Moment hierarchy for the spin-1/2 XXZ model on the lonsdaleite lattice, J = (1, 1), Δ = 2

Spins 1/2 with Pauli matrices X, Y, Z sit on the infinite lonsdaleite lattice (hexagonal diamond). Its 3D cell has four sites (A1 to A4), and A2(−1,0,0) is A2 shifted by (−1,0,0) cells. Each cell's eight bonds form two symmetry classes:
class 1, J₁ = 1: A1–A2, A1–A2(−1,0,0), A1–A2(0,1,0), A3–A4, A3–A4(−1,0,0), A3–A4(0,1,0) (making sheets)
class 2, J₂ = 1: A1–A3, A2–A4(0,0,−1) (making dimers)
H = Σ J (XᵢXⱼ + YᵢYⱼ + Δ ZᵢZⱼ) counts each bond once, with Δ = 2. Bound the ground-state energy per site, e.

Bounds and proved ranges are rounded outwards (lower ends down, upper ends up). Gaps and percentages come from the printed numbers.

Let t₁, t₂ be the means of ⟨XX + YY⟩ over each class and z₁, z₂ those of ⟨ZZ⟩ over each class. Then e = 1.5 t₁ + 0.5 t₂ + 3z₁ + z₂. Averaged over spin rotations about z, a bond has ⟨XX⟩ = ⟨YY⟩ = t/2. One bond splits into blocks with ZZ = −1 and 1, with levels −4, 0, 2. Term by term, e ≥ −2 × 4 = −8.0000.

Any state bounds e from above. These repeat a unit along the given cell vectors, perhaps with commuting or disjoint gates on top, so that interval arithmetic can evaluate them on the infinite lattice.
optimized unit | repeated by | e ≤
four unentangled spins | (1,0,0) (0,1,0) (0,0,1) | −4 + 10⁻⁶
four spins with 8 commuting gates exp(−iθSᶻSᶻ), one a bond, in local axes | (1,0,0) (0,1,0) (0,0,1) | −4.3163
one 12-site cluster | (2,1,0) (1,2,0) (0,0,1) | −4.2053
one 12-site cluster joined by three 4-site gates | (2,1,0) (1,2,0) (0,0,1) | −4.3247

The matrix ⟨P†Q⟩ over any list of operators is positive semidefinite in every state. A ground state averaged over symmetries keeps its energy, so entries can be equated under translations and 24 point operations, and many vanish or coincide by spin symmetries and time reversal. Optimizing over the remaining entries, or moments, is a semidefinite program, whose dual certificate is verified in interval arithmetic. The list is centred on A1, with 1 included, and reach is the sum of an operator's sites' distances from the centre, in bonds. For example, with A1, A2, A3, A2(−1,0,0) as sites 0 to 3, the matrix's real part includes
P \ Q | X₀ | X₁ | X₂ | iZ₀Y₂ | iZ₀Y₃
X₀ | 1 | (1/2)t₁ | (1/2)t₂ | (1/2)t₂ | (1/2)t₁
X₁ | (1/2)t₁ | 1 | ⟨X₁X₂⟩ | 0 | 0
X₂ | (1/2)t₂ | ⟨X₁X₂⟩ | 1 | −z₂ | 0
iZ₀Y₂ | (1/2)t₂ | 0 | −z₂ | 1 | ⟨X₁X₂⟩
iZ₀Y₃ | (1/2)t₁ | 0 | 0 | ⟨X₁X₂⟩ | 1

rung | operators added (how many) | moments | e ≥ | relative gap to −4.3247 | uncertified t₁, t₂, z₁, z₂ | seconds
1 | X, Y, Z to reach 1 (15); H's own bond strings to reach 1 (12) | 8 | −4.6611 | 7.8% | −0.65, −0.65, −0.84, −0.84 | <0.1
2 | X, Y, Z to reach 3 (126); H's own bond strings to reach 5 (156) | 389 | −4.6611 | 7.8% | −0.65, −0.65, −0.84, −0.84 | 0.3
3 | other Pauli strings on bonds to reach 3 (96) | 480 | −4.3843 | 1.4% | −0.39, −0.39, −0.90, −0.90 | 0.5
4 | products of spins two steps apart to reach 2 (162) | 1132 | −4.3676 | 0.99% | −0.37, −0.37, −0.91, −0.91 | 2
5 | three-spin products to reach 2 (162) | 1239 | −4.3465 | 0.50% | −0.36, −0.36, −0.91, −0.91 | 2
6 | H's own bond strings to reach 7 (348); other Pauli strings on bonds to reach 7 (696); three-spin products to reach 3 (486) | 4295 | −4.3328 | 0.19% | −0.33, −0.33, −0.92, −0.92 | 44
Three-spin products live on connected triples.

Starting from rung 5's −4.3465, each group of operators is either dropped or extended by one shell, and the extensions' gains were used to choose rung 6:
operators | e ≥ if dropped | next reach (how many) | moments | e ≥ if extended
X, Y, Z | −4.3524 | 4 (258) | 1853 | −4.3455
H's own bond strings | −4.3540 | 7 (348) | 2198 | −4.3412
other Pauli strings on bonds | −4.3516 | 5 (312) | 1861 | −4.3418
products of spins two steps apart | −4.3563 | not run | – | –
three-spin products | −4.3676 | 3 (486) | 1579 | −4.3390
Dropping three-spin products costs most, 0.0211 or 97% of that rung's gap. Of the extensions that were run, that of three-spin products gains most, 0.0075 or 34% of that rung's gap. Adding other Pauli strings on bonds gained 0.2768 at first, but only 0.0051 of that is lost by dropping them now.

Rung 6 raises the −8.0000 found by hand to −4.3328, with a separate certificate that isn't printed. So −4.3328 ≤ e ≤ −4.3247, which is 0.3247 to 0.3328 below the unentangled state's −4. Quantum Monte Carlo on 1024 sites at temperature 1/10 gives an uncertified −4.3257 ± 0.0006. Minimizing and maximizing a mean under rung 5 and e ≤ −4.3247 bounds it too.
symmetry-averaged mean | rung 6, uncertified | best trial state | proved range
t₁ | −0.334 | −0.317 | −0.466 to −0.253
t₂ | −0.334 | −0.317 | −0.539 to −0.181
z₁ | −0.916 | −0.923 | not run
z₂ | −0.916 | −0.923 | −0.954 to −0.843
XX on A1–A4 (2 steps) | 0.018 | not run | −0.004 to 0.053
XX on A1–A1(1,0,0) (2 steps) | 0.018 | not run | −0.002 to 0.054
XX on A1–A3(0,0,−1) (3 steps) | −0.018 | not run | −0.121 to 0.093
XX on A1–A3(1,0,0) (3 steps) | −0.014 | not run | not run
XX on A1–A4(1,1,0) (4 steps) | 0.010 | not run | not run

At other values of Δ, rung 5 and a state with commuting gates, its repeating unit and angles chosen afresh for each row, give these bounds, beside the rung's uncertified means:
Δ | e ≥ | e ≤ | relative gap | t₁ | t₂ | z₁ | z₂ | XX on A1–A4
0.5 | −2.4465 | −2.3361 | 4.7% | −1.10 | −1.10 | −0.25 | −0.25 | 0.42
1 | −2.7608 | −2.5578 | 7.9% | −0.92 | −0.92 | −0.46 | −0.46 | 0.26
1.5 | −3.4730 | −3.4067 | 1.9% | −0.49 | −0.49 | −0.83 | −0.83 | 0.06
2.5 | −5.2734 | −5.2577 | 0.30% | −0.28 | −0.28 | −0.94 | −0.94 | 0.01
3 | −6.2261 | −6.2169 | 0.15% | −0.23 | −0.23 | −0.96 | −0.96 | 0.01
4 | −8.1684 | −8.1644 | 0.049% | −0.17 | −0.17 | −0.98 | −0.98 | 0.004